Charge transfer with five strictly correlated electrons on 9 sites of a square lattice

A finite lattice model has five electrons, at most one per site. The sites are A (1,0), B (2,0), C (0,1), D (1,1), E (2,1), F (3,1), G (1,2), H (2,2), J (3,2):

    A B
  C D E F
    G H J

The Coulomb pair energy 120/r is rounded to w = 120, 85, 60, 54, 42, 40, 38 at squared distances r² = 1, 2, 4, 5, 8, 9, 10. For 0 ≤ x ≤ 0.8 the mean occupations are ρ = A 0.6, B 0.2 + x, C 0.5, D 1 − x, E 0.4, F 0.5, G 0.7, H 1 − x, J 0.1 + x. A plan is a mixture of configurations (lists of occupied sites) with these means, and V(x) is the least mean repulsion of any plan.

The pair energies are
    B  C   D   E   F   G   H   J
A 120 85 120  85  54  60  54  42
B     54  85 120  85  54  60  54
C        120  60  40  85  54  38
D            120  60 120  85  54
E                120  85 120  85
F                     54  85 120
G                        120  60
H                            120

Lower bounds. For a potential u on the sites, let c be the least of repulsion minus summed u over the 126 configurations. Averaging over a plan gives V(x) ≥ c + Σ u_i ρ_i(x), a line of slope u_B + u_J − u_D − u_H. Each u below is optimal at the stated x, and a configuration that attains c is in brackets.
1. At x = 0, u = (50, 25, 50, 211, 157, 0, 116, 145, 3) has c = 903 − 613 = 290 (ACDEH) and Σuρ = 560.3 − 328x, so V ≥ 850.3 − 328x.
2. At x = 0.8, u = (70, 80, 0, 113, 132, 70, 36, 84, 66) has c = 681 − 300 = 381 (ABCHJ) and Σuρ = 374.6 − 51x, so V ≥ 755.6 − 51x.
3. Lines 1 and 2 cross at x ≈ 0.34, where u = (74, 70, 0, 146, 161, 19, 80, 134, 11) has c = 794 − 435 = 359 (ABDHJ) and Σuρ = 469.4 − 199x, so V ≥ 828.4 − 199x.
4. Lines 1 and 3 cross at x ≈ 0.17, where u = (26, 22, 22, 176, 154, 4, 102, 131, 0) has c = 808 − 435 = 373 (ACEGH) and Σuρ = 473 − 285x, so V ≥ 846 − 285x.
5. Lines 2 and 3 cross at x ≈ 0.49, where u = (78, 80, 0, 140, 161, 80, 80, 130, 68) has c = 794 − 496 = 298 (ABDHJ) and Σuρ = 500 − 122x, so V ≥ 798 − 122x.
6. Lines 3 and 4 cross at x ≈ 0.20, where u = (70, 66, 0, 146, 157, 15, 80, 134, 11) has c = 794 − 427 = 367 (ABDHJ) and Σuρ = 462.6 − 203x, so V ≥ 829.6 − 203x.
7. Lines 3 and 5 cross at x ≈ 0.39, where u = (80, 76, 0, 146, 167, 31, 80, 134, 17) has c = 808 − 467 = 341 (ABDFH) and Σuρ = 483.2 − 187x, so V ≥ 824.2 − 187x.
8. Lines 2 and 5 cross at x ≈ 0.60, where u = (70, 80, 0, 113, 113, 51, 61, 90, 47) has c = 652 − 258 = 394 (ABCGJ) and Σuρ = 379.1 − 76x, so V ≥ 773.1 − 76x.
9. Lines 5 and 7 cross at x ≈ 0.40, where u = (80, 80, 0, 142, 163, 80, 80, 130, 66) has c = 808 − 512 = 296 (ABDFH) and Σuρ = 503.8 − 126x, so V ≥ 799.8 − 126x.
10. Lines 5 and 8 cross at x ≈ 0.54, where u = (70, 80, 0, 132, 151, 70, 80, 128, 66) has c = 794 − 476 = 318 (ABDHJ) and Σuρ = 476 − 114x, so V ≥ 794 − 114x.

Upper bounds. At both ends, and wherever the highest line changes, a plan attains it:
x = 0: 0.5 ADFGH + 0.2 CDEGH + 0.1 ACDEH + 0.1 BCDEH + 0.1 BCDHJ costs 0.5·812 + 0.2·969 + 0.1·903 + 0.1·878 + 0.1·724 = 850.3.
Lines 1 and 4, x = 4.3/43 = 0.1: 0.5 ADFGH + 0.2 BCDEH + 0.1 ACEGH + 0.1 BCDHJ + 0.1 CDEGJ costs 0.5·812 + 0.2·878 + 0.1·808 + 0.1·724 + 0.1·827 = 817.5.
Lines 4 and 6, x = 16.4/82 = 0.2: 0.2 ACEGH + 0.2 ADEGJ + 0.2 ADFGH + 0.2 BCDFH + 0.1 BCDHJ + 0.1 BDFGH costs 0.2·808 + 0.2·831 + 0.2·812 + 0.2·728 + 0.1·724 + 0.1·808 = 789.
Lines 6 and 3, x = 1.2/4 = 0.3: 0.2 ACEGJ + 0.2 BCDFH + 0.2 BDFGH + 0.1 ABDHJ + 0.1 ACEGH + 0.1 ADEGJ + 0.1 ADFGH costs 0.2·685 + 0.2·728 + 0.2·808 + 0.1·794 + 0.1·808 + 0.1·831 + 0.1·812 = 768.7.
Lines 3 and 7, x = 4.2/12 = 0.35: 0.3 ACEGJ + 0.2 BCDFH + 0.2 BDFGH + 0.1 ABDHJ + 0.1 ADFGH + 0.05 ABEGH + 0.05 ADEGJ costs 0.3·685 + 0.2·728 + 0.2·808 + 0.1·794 + 0.1·812 + 0.05·878 + 0.05·831 = 758.75.
Lines 7 and 9, x = 24.4/61 = 0.4: 0.4 ACEGJ + 0.3 BDFGH + 0.1 ABDFH + 0.1 ABDHJ + 0.1 BCDFH costs 0.4·685 + 0.3·808 + 0.1·808 + 0.1·794 + 0.1·728 = 749.4.
Lines 9 and 5, x = 1.8/4 = 0.45: 0.3 ACEGJ + 0.2 BCDFH + 0.2 BDFGH + 0.1 ABDHJ + 0.1 ABEGJ + 0.05 ABFGH + 0.05 ADFGJ costs 0.3·685 + 0.2·728 + 0.2·808 + 0.1·794 + 0.1·765 + 0.05·746 + 0.05·744 = 743.1.
Lines 5 and 10, x = 4/8 = 0.5: 0.3 ACEGJ + 0.2 BCDFH + 0.1 ABDHJ + 0.1 ABEGJ + 0.1 ABFGH + 0.1 BDFGH + 0.1 BDFGJ costs 0.3·685 + 0.2·728 + 0.1·794 + 0.1·765 + 0.1·746 + 0.1·808 + 0.1·746 = 737.
Lines 10 and 8, x = 20.9/38 = 0.55: 0.25 ACEGJ + 0.2 BCDFH + 0.15 ABEGJ + 0.15 ABFGH + 0.15 BDFGJ + 0.05 ABDHJ + 0.05 BCDHJ costs 0.25·685 + 0.2·728 + 0.15·765 + 0.15·746 + 0.15·746 + 0.05·794 + 0.05·724 = 731.3.
Lines 8 and 2, x = 17.5/25 = 0.7: 0.3 ABFGJ + 0.2 ABEGJ + 0.2 BCDFH + 0.1 ACEGJ + 0.1 BCDHJ + 0.1 BCEGJ costs 0.3·703 + 0.2·765 + 0.2·728 + 0.1·685 + 0.1·724 + 0.1·695 = 719.9.
x = 0.8: 0.3 ABFGJ + 0.2 ABEGJ + 0.2 BCEGJ + 0.1 ABCHJ + 0.1 BCDFH + 0.1 BCDFJ costs 0.3·703 + 0.2·765 + 0.2·695 + 0.1·681 + 0.1·728 + 0.1·710 = 714.8.
Mixing neighbouring plans attains it in between, so V is exact throughout. Its greatest sag below its end-to-end chord is 33.15, and relative to that the largest gap was 67% with 2 lines, 23% with 3 or 4, 7.8% with 5 to 7 and 1.0% with 8 or 9.

At a kink two potentials are optimal, so their difference stops a combination of counts n from fluctuating:
x | slope | in every optimal plan
0.1 | −328 → −285 | 7n(F) − 11n(GH) − 21n(A) − 25n(C) − 32n(D) = −68, and also n(ACD) = 2
0.2 | −285 → −203 | 66n(AB) + 33n(FJ) + 25n(EH) − 8n(D) = 116, and also n(AB) = 1
0.3 | −203 → −199 | n(ABEF) = 2
0.35 | −199 → −187 | 2n(F) + n(ABEJ) = 3
0.4 | −187 → −126 | 53n(FJ) + 8n(B) + 4n(ACG) = 65, and also n(BE) = 1
0.45 | −126 → −122 | n(J) − n(ADE) = −1
0.5 | −122 → −114 | 5n(EF) + 4n(AD) + n(HJ) = 10, and also n(ADEF) = 2
0.55 | −114 → −76 | n(ABC) − n(EH) = 1
0.7 | −76 → −51 | 19n(EFJ) − 6n(H) − 25n(G) = 13, and also n(GH) = 1
For any bias b between −285 and −203, V(x) − bx is least at x = 0.2.